Spectral gap of a quantum graph with eight vertices and 14 wires

The wires are BE, CG, DG, FH of length 1; BD, EF of length 2; AC, CE, DE, FG, GH of length 3; AB, AF, EH of length 4. The Hamiltonian is −d²/dx², with ψ continuous and outgoing slopes that add up to zero at each vertex, so λ₁ = 0. Bound the gap λ₂. Does deleting a wire raise it or lower it?

Bounds are rounded outwards (lower ones down, upper ones up). Percentages and ratios come from the printed bounds.

No single cut disconnects the graph, so rearrangement compares it with a ring of the same length 35: λ₂ ≥ 4π²/1225 ≥ 0.0322.

From above, take ψ linear on each wire, with A = 9, B = 0, C = 1, D = −2, E = −2, F = −2, G = −2, H = −4.

wire | ℓ | ∫ψ′² | ∫ψ | ∫ψ²
AB | 4 | 81/4 | 18 | 108
AC | 3 | 64/3 | 15 | 91
AF | 4 | 121/4 | 14 | 268/3
BD | 2 | 2 | −2 | 8/3
BE | 1 | 4 | −1 | 4/3
CE | 3 | 3 | −3/2 | 3
CG | 1 | 9 | −1/2 | 1
DE | 3 | 0 | −6 | 12
DG | 1 | 0 | −2 | 4
EF | 2 | 0 | −4 | 8
EH | 4 | 1 | −12 | 112/3
FG | 3 | 0 | −6 | 12
FH | 1 | 4 | −3 | 28/3
GH | 3 | 4/3 | −9 | 28
all | 35 | 577/6 | 0 | 407

Its mean is zero, so λ₂ ≤ (577/6)/407 = 577/2442 ≤ 0.2363.

On all such functions, ∫ψ′² − 0.21∫ψ² has the diagonal (0.06333, 1.26, 1.177, 1.413, 1.507, 1.383, 2.107, 1.023) and the off-diagonals −1.035 for ℓ = 1, −0.57 for ℓ = 2, −0.4383 for ℓ = 3 and −0.39 for ℓ = 4. Of its pivots 0.063, −1.14, 4.53, 1.30, 1.34, 1.87, 1.37, 0.430, one is negative, so these functions' gap exceeds 0.21. The rest of a general ψ vanishes at the vertices, adds its energy without a cross term, and costs at least π²/16. By Cauchy–Schwarz, 1/λ₂ ≤ 1/0.21 + 16/π², so λ₂ ≥ 0.1566. Dividing the wires into equal elements, the same two arguments give:

length | nodes | lower | upper | width/upper | time
1 | 29 | 0.1922 | 0.1961 | 2.0% | 2 ms
1/2 | 64 | 0.19275 | 0.19371 | 0.50% | 4 ms
1/4 | 134 | 0.19288 | 0.19313 | 0.13% | 10 ms
1/8 | 274 | 0.192917 | 0.192977 | 0.031% | 60 ms

On a wire of length ℓ, a solution of energy k² is fixed by its end values, which allows an exact count. The number of levels below k² is Σ⌊kℓ/π⌋ plus the number of negative Gaussian pivots of the vertex matrix with diagonal Σ cot kℓ and off-diagonals −1/sin kℓ.

Here every kℓ is below π, so only the pivots count.

k | pivots, A to H | count
0.43923 | −0.118, 11.5, 4.81, 2.86, 1.94, 3.99, 2.19, 0.00040 | 1
0.43924 | −0.118, 11.5, 4.81, 2.86, 1.94, 3.99, 2.19, −0.00032 | 2

The count alone gives 0.1929229 ≤ λ₂ ≤ 0.1929318, and its lower bound is 6.0 times the first one.

Deleting a wire removes both a connection and some length. The same count is repeated for each wire.

deleted | trial ψ at its vertices | new λ₂ ≥ | new λ₂ ≤ | change of midpoint
AF | 9, −2 | 0.15878 | 0.15879 | −18%
AB | 9, 0 | 0.17614 | 0.17615 | −8.7%
AC | 9, 1 | 0.15090 | 0.15091 | −22%
CE | 1, −2 | 0.18469 | 0.18470 | −4.3%
CG | 1, −2 | 0.13515 | 0.13516 | −30%
BD | 0, −2 | 0.18244 | 0.18245 | −5.4%
BE | 0, −2 | 0.14380 | 0.14381 | −25%
EH | −2, −4 | 0.21100 | 0.21102 | +9.4%
FH | −2, −4 | 0.15562 | 0.15563 | −19%
GH | −2, −4 | 0.19913 | 0.19914 | +3.2%
DE | −2, −2 | 0.19734 | 0.19735 | +2.3%
DG | −2, −2 | 0.16122 | 0.16123 | −16%
EF | −2, −2 | 0.19214 | 0.19215 | −0.41%
FG | −2, −2 | 0.19686 | 0.19687 | +2.0%

Among these, the largest rise is 9.4%, for EH, and the largest fall is 30%, for CG.